Weighted Anderson clusters for the spin-½ Heisenberg three-leg ladder

Each cell n ∈ ℤ has spins aₙ, bₙ and cₙ of length ½ (ħ = 1), and

H = Σₙ [aₙ·aₙ₊₁ + bₙ·bₙ₊₁ + cₙ·cₙ₊₁ + 0.5 (aₙ·bₙ + bₙ·cₙ)].

Bound the ground-state energy per cell, e, by sharing each coupling among its copies in a finite cluster, equally and then optimally.

Gaps and percentage ranges come from the printed, rounded bounds, and the ranges are rounded outwards (lower ends down, upper ends up).

If the translates of K add up to H, then e is at least K's lowest level. All bounds are verified and rounded outwards. On the consecutive sites a₁, b₁, c₁, a₂, b₂, c₂ (written a₁…c₂), equal shares give

K = a₁·a₂ + b₁·b₂ + c₁·c₂ + (1/4) (a₁·b₁ + a₂·b₂ + b₁·c₁ + b₂·c₂).

The sectors of K begin at −2.3025 for total spin 0 (5 multiplets), −1.444 for 1 (9), −0.375 for 2 (5) and 1 for 3 (1). The lowest is a root of 16λ³ + 48λ² + 27λ + 3. So e ≥ −2.303.

On a₁…b₃, equal shares give

K = (1/2) (a₁·a₂ + a₂·a₃ + b₁·b₂ + b₂·b₃) + c₁·c₂ + (1/6) (a₁·b₁ + a₂·b₂ + a₃·b₃) + (1/4) (b₁·c₁ + b₂·c₂).

The sectors of K begin at −1.9234 for total spin 0 (14 multiplets), −1.767 for 1 (28), −1.079 for 2 (20), −0.185 for 3 (7) and 1 for 4 (1). So e ≥ −1.924.

The lowest multiplet has ⟨a₁·a₂⟩ = −0.494 and ⟨a₂·a₃⟩ = −0.486; ⟨b₁·b₂⟩ = −0.487 and ⟨b₂·b₃⟩ = −0.476; ⟨a₁·b₁⟩ = −0.39, ⟨a₂·b₂⟩ = −0.17 and ⟨a₃·b₃⟩ = −0.41; ⟨b₁·c₁⟩ = −0.135 and ⟨b₂·c₂⟩ = −0.120. To first order, moving part of a positive coupling to a copy with a higher mean raises the level. Optimizing and rounding gives

K = 0.5 a₁·a₂ + 0.5 a₂·a₃ + 0.5 b₁·b₂ + 0.5 b₂·b₃ + c₁·c₂ − 0.1 a₁·b₁ + 0.7 a₂·b₂ − 0.1 a₃·b₃ + 0.1 b₁·c₁ + 0.4 b₂·c₂.

The sectors of K begin at −1.8477 for total spin 0, −1.8484 for 1, −1.461 for 2, −0.467 for 3 and 1 for 4. So e ≥ −1.849.

Matrix-product states of bond dimension χ give e ≤ −1.162 (χ = 2), −1.369 (χ = 4), −1.459 (χ = 8), −1.474 (χ = 16), −1.482 (χ = 32) and −1.483 (χ = 48). For 11 of the 25 clusters tried, picked by their results, the table has the lower bound with equal shares, that level's total spin, and the bound with optimized shares. A gap is the distance to −1.483 as a fraction of |e| ≈ 1.483.

cluster | spins | states | equal shares | total spin | gap | optimized | gap | time
a₁…c₂ | 6 | 64 | −2.303 | 0 | 55% | −2.303 | 55% | 0.01 s
a₁…a₃ | 7 | 128 | −2.058 | ½ | 39% | −2.057 | 39% | 0.01 s
c₁…a₄ | 8 | 256 | −1.838 | 0 | 24% | −1.828 | 23% | 0.02 s
a₁…c₃ | 9 | 512 | −1.710 | ½ | 15% | −1.632 | 10% | 0.04 s
a₁…a₄ | 10 | 1024 | −1.727 | 0 | 16% | −1.624 | 9.5% | 0.1 s
b₁…b₄ | 10 | 1024 | −1.707 | 0 | 15% | −1.632 | 10% | 0.1 s
c₁…c₄ | 10 | 1024 | −1.727 | 0 | 16% | −1.624 | 9.5% | 0.1 s
a₁…b₄ | 11 | 2048 | −1.684 | ½ | 14% | −1.607 | 8.4% | 0.2 s
a₁…c₄ | 12 | 4096 | −1.713 | 0 | 16% | −1.601 | 8.0% | 1 s
a₁…a₅ | 13 | 8192 | −1.660 | ½ | 12% | −1.575 | 6.2% | 1 s
a₁…b₅ | 14 | 16384 | −1.658 | 0 | 12% | −1.562 | 5.3% | 8 s

So −1.562 ≤ e ≤ −1.483. The lower bound comes from the row a₁…b₅, whose shares are listed below. Optimized, a₁…c₃ already beats the −1.658 of 14 spins with equal shares. On a₁…b₄ optimizing gains 0.077. With the rest kept equal, reweighting aₙ·aₙ₊₁, bₙ·bₙ₊₁ and cₙ·cₙ₊₁ alone recovers 41% of the unrounded gain; aₙ·bₙ and bₙ·cₙ alone, 19% (separate gains need not add up).

On a₁…b₅, the rounded shares below, listed from left to right, prove e ≥ −1.562. At the optimum, some state of the lowest level gives all copies of a term one mean. The means are uncertified.

term | copies' means at equal shares | new shares | common mean at the optimum | trial state
aₙ·aₙ₊₁ | −0.56, −0.37, −0.39, −0.54 | 0.16, 0.37, 0.35, 0.12 | −0.439 | −0.417
bₙ·bₙ₊₁ | −0.52, −0.37, −0.38, −0.52 | 0.17, 0.39, 0.33, 0.11 | −0.418 | −0.393
cₙ·cₙ₊₁ | −0.62, −0.28, −0.63 | 0.22, 0.5, 0.28 | −0.469 | −0.417
aₙ·bₙ | −0.31, −0.19, −0.31, −0.20, −0.35 | −0.03, 0.19, 0.25, 0.13, −0.04 | −0.253 | −0.256
bₙ·cₙ | −0.24, −0.19, −0.18, −0.18 | −0.01, 0.2, 0.26, 0.05 | −0.218 | −0.256

The classical energy is −1, so fluctuations deepen it by 48.3 to 56.2%. Linear spin-wave theory gives −1.4355, above [−1.562, −1.483].

With coupling J on aₙ·bₙ and bₙ·cₙ, the cluster a₁…b₃ has these rounded best shares. The upper bounds use χ ≤ 16.

J | equal-share bound | shares of aₙ·aₙ₊₁ | bₙ·bₙ₊₁ | aₙ·bₙ | bₙ·cₙ | e ≥ | e ≤
0.25 | −1.825 | 0.5, 0.5 | 0.5, 0.5 | −0.05, 0.35, −0.05 | 0.05, 0.2 | −1.774 | −1.364
0.75 | −2.050 | 0.55, 0.45 | 0.55, 0.45 | 0.05, 0.85, −0.15 | 0.2, 0.55 | −1.967 | −1.621
1 | −2.204 | 0.6, 0.4 | 0.5, 0.5 | 0.1, 1, −0.1 | 0.3, 0.7 | −2.116 | −1.794
1.5 | −2.581 | 0.6, 0.4 | 0.5, 0.5 | 0.3, 1.3, −0.1 | 0.4, 1.1 | −2.468 | −2.195